Cutting a 12-site piece of the triangular lattice into fragments: lower bounds in the attractive Hubbard model

The sites, with one orbital each, lie on a triangular grid:

     1
   2   3   4   5   6   7   8
 9      10      11      12

The 15 nearest-neighbour bonds are 1–2–…–8, 1–3, 2–9, 3–10, 4–10, 5–11, 6–11, 7–12 and 8–12. The Hamiltonian is H = −t Σ hᵢⱼ + U Σ nᵢ↑nᵢ↓, where hᵢⱼ = Σσ (c†ᵢσ cⱼσ + h.c.) hops along a bond. Here t = 1 and U = −6, so energies are in units of t.

We bound E₀, the lowest energy of this finite lattice model with 10 electrons, using interacting pieces of at most six sites.

Bounds are rounded outwards (lower ones down, upper ones up, after a tiny safety margin that can shift even round values). Gaps and percentages come from the printed numbers.

From above, the best determinant found gives −34.098 and a Lanczos vector of spin 0 over 627,264 determinants gives E₀ ≤ −36.245, with a hopping energy of −11.5. For a lower bound, put xᵢ = nᵢ − 1 and qᵢ = xᵢ²/2. Since Σxᵢ = −2, the on-site terms equal −6Σqᵢ + 6, and any multiple μ(Σxᵢ + 2) can be subtracted. If H is cut into pieces, E₀ is at least the sum of their lowest eigenvalues, each taken over all electron numbers N and spins S (Anderson's bound).

Start with the bonds. Each term is shared equally among those of the 15 pieces that contain it. Here μ = −1.2, which leaves a constant of 8.4. Like pieces share a row.

piece | how many | N, S | energy ≥
−h₁₂ − 3q₁ − 2q₂ + 0.6x₁ + 0.4x₂ | 6 | 2, 0 | −3.636
−h₁₃ − 3q₁ − 1.5q₃ + 0.6x₁ + 0.3x₃ | 2 | 2, 0 | −3.475
−h₂₃ − 2q₂ − 1.5q₃ + 0.4x₂ + 0.3x₃ | 2 | 2, 0 | −3.064
−h₂₉ − 2q₂ − 6q₉ + 0.4x₂ + 1.2x₉ | 1 | 0, 0 | −5.601
−h₄₅ − 2(q₄ + q₅) + 0.4(x₄ + x₅) | 3 | 2, 0 | −3.237
−h₈,₁₂ − 3(q₈ + q₁₂) + 0.6(x₈ + x₁₂) | 1 | 0, 0 | −4.201

So E₀ ≥ 8.4 − 6×3.636 − 2×3.475 − 2×3.064 − 5.601 − 3×3.237 − 4.201 = −46.007. The pieces' ground states disagree: ⟨q₂⟩ is 0.351 in {2, 3} but 0.500 in {2, 9} (the symmetry-averaged trial state has 0.420). Moving a little of a term to the piece where it contributes the higher energy raises the sum.

The next table tunes the shares, then adds a free-electron piece that spans the whole graph (its minimum is −Σ|one-electron levels|), and then lets overlapping pieces trade terms Sᵢ·Sⱼ, xᵢxⱼ and longer hops that cancel in the sum. Each entry has its own tuned μ. A piece that lies inside a larger one is dropped.

pieces | how many | sites in each | equal | tuned | free piece | trades | gap/hopping energy | seconds
bonds | 15 | 2 | −45.846 | −45.118 | −42.267 | −42.267 | 52% | 1.8
stars (a site and its neighbours) | 6 | 4–5 | −37.901 | −36.708 | −36.708 | −36.671 | 3.7% | 1.8
connected triples | 18 | 3 | −40.886 | −38.786 | −38.767 | −38.531 | 20% | 3.2
connected sets of four | 22 | 4 | −40.246 | −36.900 | −36.900 | −36.837 | 5.1% | 9.0
bonds with all their neighbours | 5 | 5–6 | −37.374 | −36.371 | −36.371 | −36.344 | 0.86% | 23

For the bonds with all their neighbours, the three steps remove 89%, 0% and 2% of the equal shares' gap.

Here is a whole certificate on the bonds with all their neighbours, with the shares from the column “tuned” rounded. Here μ = 0.02, which leaves a constant of 5.96. A piece's slack is its mean in the trial state less its bound.

piece | copies | N, S | energy ≥ | slack
−0.04h₁₂ − 0.14h₁₃ − 0.08h₂₃ − 0.18h₃₄ − 0.17h₃,₁₀ − 0.09h₄₅ − 0.19h₄,₁₀ − 0.55q₁ − 0.02q₂ − 1.06q₃ − 1.15q₄ + 0.01q₅ − 1.12q₁₀ − 0.01(x₁ + x₂ + x₃) − 0.02(x₄ + x₁₀) | 1 | 6, 0 | −2.301 | 0.014
−0.96h₁₂ − 0.86h₁₃ − 0.92h₂₃ − h₂₉ − 0.44h₃₄ − 0.56h₃,₁₀ − 0.06h₄,₁₀ − 5.45q₁ − 5.98q₂ − 5.05q₃ + 0.15q₄ − 6q₉ − 1.38q₁₀ − 0.01(x₁ + x₂) + 0.09x₃ + 0.04x₄ − 0.02x₉ + 0.06x₁₀ | 1 | 6, 0 | −13.872 | 0.018
−0.38h₃₄ − 0.27h₃,₁₀ − 0.91h₄₅ − 0.75h₄,₁₀ − 0.58h₅₆ − 0.79h₅,₁₁ − 0.26h₆,₁₁ + 0.11q₃ − 5q₄ − 6.1q₅ − 0.82q₆ − 3.5q₁₀ − 2.93q₁₁ − 0.1x₃ − 0.04x₄ + 0.09x₅ − 0.11x₆ − 0.06x₁₀ − 0.03x₁₁ | 1 | 6, 0 | −10.752 | 0.070
−0.01h₅₆ − 0.03(q₅ + q₆) − 0.02q₁₁ | 1 | 2, 0 or 4, 0 | −0.051 | 0.008
−0.41h₅₆ − 0.21h₅,₁₁ − (h₆₇ + h₇₈ + h₇,₁₂ + h₈,₁₂) − 0.74h₆,₁₁ + 0.12q₅ − 5.15q₆ − 6(q₇ + q₈ + q₁₂) − 3.05q₁₁ − 0.11x₅ + 0.09x₆ − 0.02(x₇ + x₈ + x₁₂) + 0.01x₁₁ | 1 | 4, 0 | −15.371 | 0.031

So E₀ ≥ 5.96 − 2.301 − 13.872 − 10.752 − 0.051 − 15.371 = −36.387. The slacks add up to 0.141, which is this certificate's gap up to rounding, and 50% of that lies in the piece on {3, 4, 5, 6, 10, 11}. The best entry in the table of all the cuts gives −36.344 ≤ E₀ ≤ −36.245.